Exactly solvable pieces for the spin-1/2 Heisenberg model on the ruby lattice with the short diagonals of its hexagons, J = (2/3, 1, 1)

Spins 1/2 sit on the infinite ruby lattice with the short diagonals of its hexagons. Its 2D cell has six sites (A1 to A6), and A2(1,0) is A2 shifted by (1,0) cells. Each cell's 18 bonds form three symmetry classes:
class 1, J₁ = 2/3: A1–A2(1,0), A1–A4(1,−1), A2–A4(0,−1), A3–A5(0,−1), A3–A6(1,−1), A5–A6(1,0) (making triangles)
class 2, J₂ = 1: A1–A3, A1–A5, A2–A3, A2–A6, A4–A5, A4–A6 (making hexagons)
class 3, J₃ = 1: A1–A2, A1–A4, A2–A4, A3–A5, A3–A6, A5–A6 (short diagonals, making triangles)
H = Σ J Sᵢ·Sⱼ counts each bond once, with ħ = 1. Bound the ground-state energy per site, e.

Decimal bounds are rounded outwards (lower ones down, upper ones up). Gaps and percentages come from the printed numbers.

Let cₖ be the mean of ⟨S·S⟩ over class k. The classes have 1, 1 and 1 bonds per site, so e = (2/3)c₁ + c₂ + c₃. An operator inequality on a small piece, averaged over its symmetry copies, constrains c₁, c₂ and c₃ in any state. Minimizing e under such constraints gives a lower bound. A piece's sites are numbered as listed, and a sum of spins shares its letter with its quantum number.

Single bonds allow −3/4 ≤ c₁, c₂, c₃ ≤ 1/4, so e ≥ −2, with the optimum c = (−3/4, −3/4, −3/4).

Stars.
(a) On the four-arm star {A1, A2, A3, A4, A5}, K = S₂+S₃+S₄+S₅ and T = S₁+K give S₁·K = (1/2)T(T+1) − (1/2)K(K+1) − 3/8, with minimum −3/2 at (K, T) = (2, 3/2) (next −1 at (1, 1/2), then 0 at (0, 1/2)). Its bonds 1–3, 1–5 (class 2) and 1–2, 1–4 (class 3) give 2c₂ + 2c₃ ≥ −3/2, which the last optimum's −3 violates.
(b) On the six-arm star {A1, A2, A3, A4, A5, A2(1,0), A4(1,−1)}, K = S₂+…+S₇ and T = S₁+K give S₁·K = (1/2)T(T+1) − (1/2)K(K+1) − 3/8, with minimum −2 at (K, T) = (3, 5/2) (next −3/2 at (2, 3/2), then −1 at (1, 1/2)). Its bonds 1–6, 1–7 (class 1), 1–3, 1–5 (class 2) and 1–2, 1–4 (class 3) give 2c₁ + 2c₂ + 2c₃ ≥ −2, which the last optimum's −9/2 violates.
By (a) and (b), e = (1/6)(2c₂ + 2c₃) + (1/3)(2c₁ + 2c₂ + 2c₃) ≥ −1/4 − 2/3 = −11/12, now at c = (−1/4, −1/2, −1/4).

Simplices.
(c) On the triangle {A1, A2(1,0), A4(1,−1)}, T = S₁+S₂+S₃ gives S₁·S₂ + S₁·S₃ + S₂·S₃ = (1/2)T(T+1) − 9/8, with minimum −3/4 at T = 1/2 (next 3/4 at 3/2). Its three bonds of class 1 give 3c₁ ≥ −3/4, which the last optimum's −3/4 just meets.
(d) The triangle {A1, A2, A3} has the levels of (c). Its bonds 1–3, 2–3 (class 2) and 1–2 (class 3) give 2c₂ + c₃ ≥ −3/4, which the last optimum's −5/4 violates.
(e) The triangle {A1, A2, A4} has the levels of (c). Its three bonds of class 3 give 3c₃ ≥ −3/4, which the last optimum's −3/4 just meets.
By (c), (d) and (e), e = (2/9)(3c₁) + (1/2)(2c₂ + c₃) + (1/6)(3c₃) ≥ −1/6 − 3/8 − 1/8 = −2/3, now at c = (−1/4, −1/4, −1/4).

Complete multipartite pieces gain nothing, as c = (−1/4, −1/4, −1/4) still satisfies both inequalities kept for these pieces: 2c₁ + 2c₂ ≥ −2, from equal weights on the square {A1, A6(1,0), A5, A2(1,0)} (opposite corners first); and 4c₂ + 4c₃ ≥ −2, from equal weights on the square pyramid {A1, A2, A5, A3, A4}.

Pieces with weighted inner bonds.
(f) On the three-triangle windmill {A1, A2, A3, A4, A5, A2(1,0), A4(1,−1)}, K = S₂+S₃, L = S₄+S₅, M = S₆+S₇, N = K+L+M and T = S₁+N give 2S₁·N + S₆·S₇ + S₄·S₅ + S₂·S₃ = T(T+1) − N(N+1) + (1/2)M(M+1) + (1/2)L(L+1) + (1/2)K(K+1) − 3, with minimum −13/4 at (K, L, M, N, T) = (0, 0, 1, 1, 1/2), (0, 1, 1, 2, 3/2) and (1, 1, 1, 3, 5/2) (next −9/4), up to swapping like groups of sites. Its bonds 1–6, 1–7, 6–7 (class 1), 1–3, 1–5, 2–3, 4–5 (class 2) and 1–2, 1–4 (class 3), counted with their weights, give 5c₁ + 6c₂ + 4c₃ ≥ −13/4, which the last optimum's −15/4 violates.
By (d), (e) and (f), e = (1/10)(2c₂ + c₃) + (11/90)(3c₃) + (2/15)(5c₁ + 6c₂ + 4c₃) ≥ −3/40 − 11/120 − 13/30 = −3/5, now at c = (−3/20, −1/4, −1/4).

Trial states give upper bounds.
Point the spins in a plane, with A1 at 0°, A2 at 120°, A3 at 240°, A4 at 240°, A5 at 120°, A6 at 0° in every cell. Then c₁ = (1/4)cos 120°, c₂ = (1/4)cos 120° and c₃ = (1/4)cos 120°, so e ≤ −1/3 < −0.3333.
Or isolate the octahedron {A1, A6, A2, A5, A3, A4}, repeated in every cell. Rotation-averaged ground states make all other bonds vanish. On {A1, A6, A2, A5, A3, A4}, K = S₁+S₂, L = S₃+S₄, M = S₅+S₆ and T = K+L+M give K·L + K·M + L·M = (1/2)T(T+1) − (1/2)M(M+1) − (1/2)L(L+1) − (1/2)K(K+1), with minimum −3 at (K, L, M, T) = (1, 1, 1, 0). So e ≤ (−3)/6 = −1/2 = −0.5.

Each row keeps the pieces above it, except in the last column. Gaps run from the exact fractions above to the −1/2 of the product of pieces, relative to its magnitude.
pieces added | inequalities kept for these pieces (the strongest for each left side) | e ≥ | gap | e ≥ from these and single bonds
single bonds | 6 | −2.0000 | 300% | −2.0000
stars | 16 | −0.9167 | 83% | −0.9167
simplices | 3 | −0.6667 | 33% | −0.6667
complete multipartite pieces | 2 | −0.6667 | 33% | −1.0000
pieces with weighted inner bonds | 75 | −0.6000 | 20% | −0.6000
The last column also rests on:
  2c₂ + 4c₃ ≥ −3/2, from weights 2 (3–4) and 1 (1–3, 1–4, 2–3, 2–4) on the braced square {A3, A4, A1, A2}
  5c₁ + 6c₂ + 6c₃ ≥ −15/4, from weights 2 (1–2, 1–3, 1–4, 1–5, 1–6, 1–7) and 1 (2–3, 4–6, 4–7, 5–6, 5–7) on the 7-site piece {A1, A2(1,0), A4(1,−1), A2, A5, A3, A4}
  for complete multipartite pieces, e = (2/3)c₁ + (1/4)(4c₂ + 4c₃) ≥ −1/2 − 1/2 = −1
  for pieces with weighted inner bonds, e = (1/10)(2c₂ + 4c₃) + (1/10)(5c₁ + 6c₂ + 4c₃) + (1/30)(5c₁ + 6c₂ + 6c₃) ≥ −3/20 − 13/40 − 1/8 = −3/5
Of the inequalities kept in all rows together, 86 aren't printed above, as no bound in the table needs them.

So −0.6000 ≤ e ≤ −0.5000. With e ≤ −1/2, single bonds and the lettered inequalities force −0.250 ≤ c₁ ≤ 0.000; −0.387 ≤ c₂ ≤ −0.083; −0.250 ≤ c₃ ≤ 0.023.

Varying J₃ alone also uses:
  5c₁ + 4c₂ + c₃ ≥ −5/2, from weights 2 (1–2, 1–3, 1–4, 1–5) and 1 (2–3, 4–5) on the bow tie {A1, A3, A5, A2(1,0), A4(1,−1)}
The bound is then a broken line:
J₃ | optimal c | e ≥
0 to 11/30 | (−3/20, −1/2, 1/4) | −3/5 + (1/4)J₃
11/30 to 19/30 | (−1/5, −3/8, 0) | −61/120
19/30 to 2 | (−3/20, −1/4, −1/4) | −7/20 − (1/4)J₃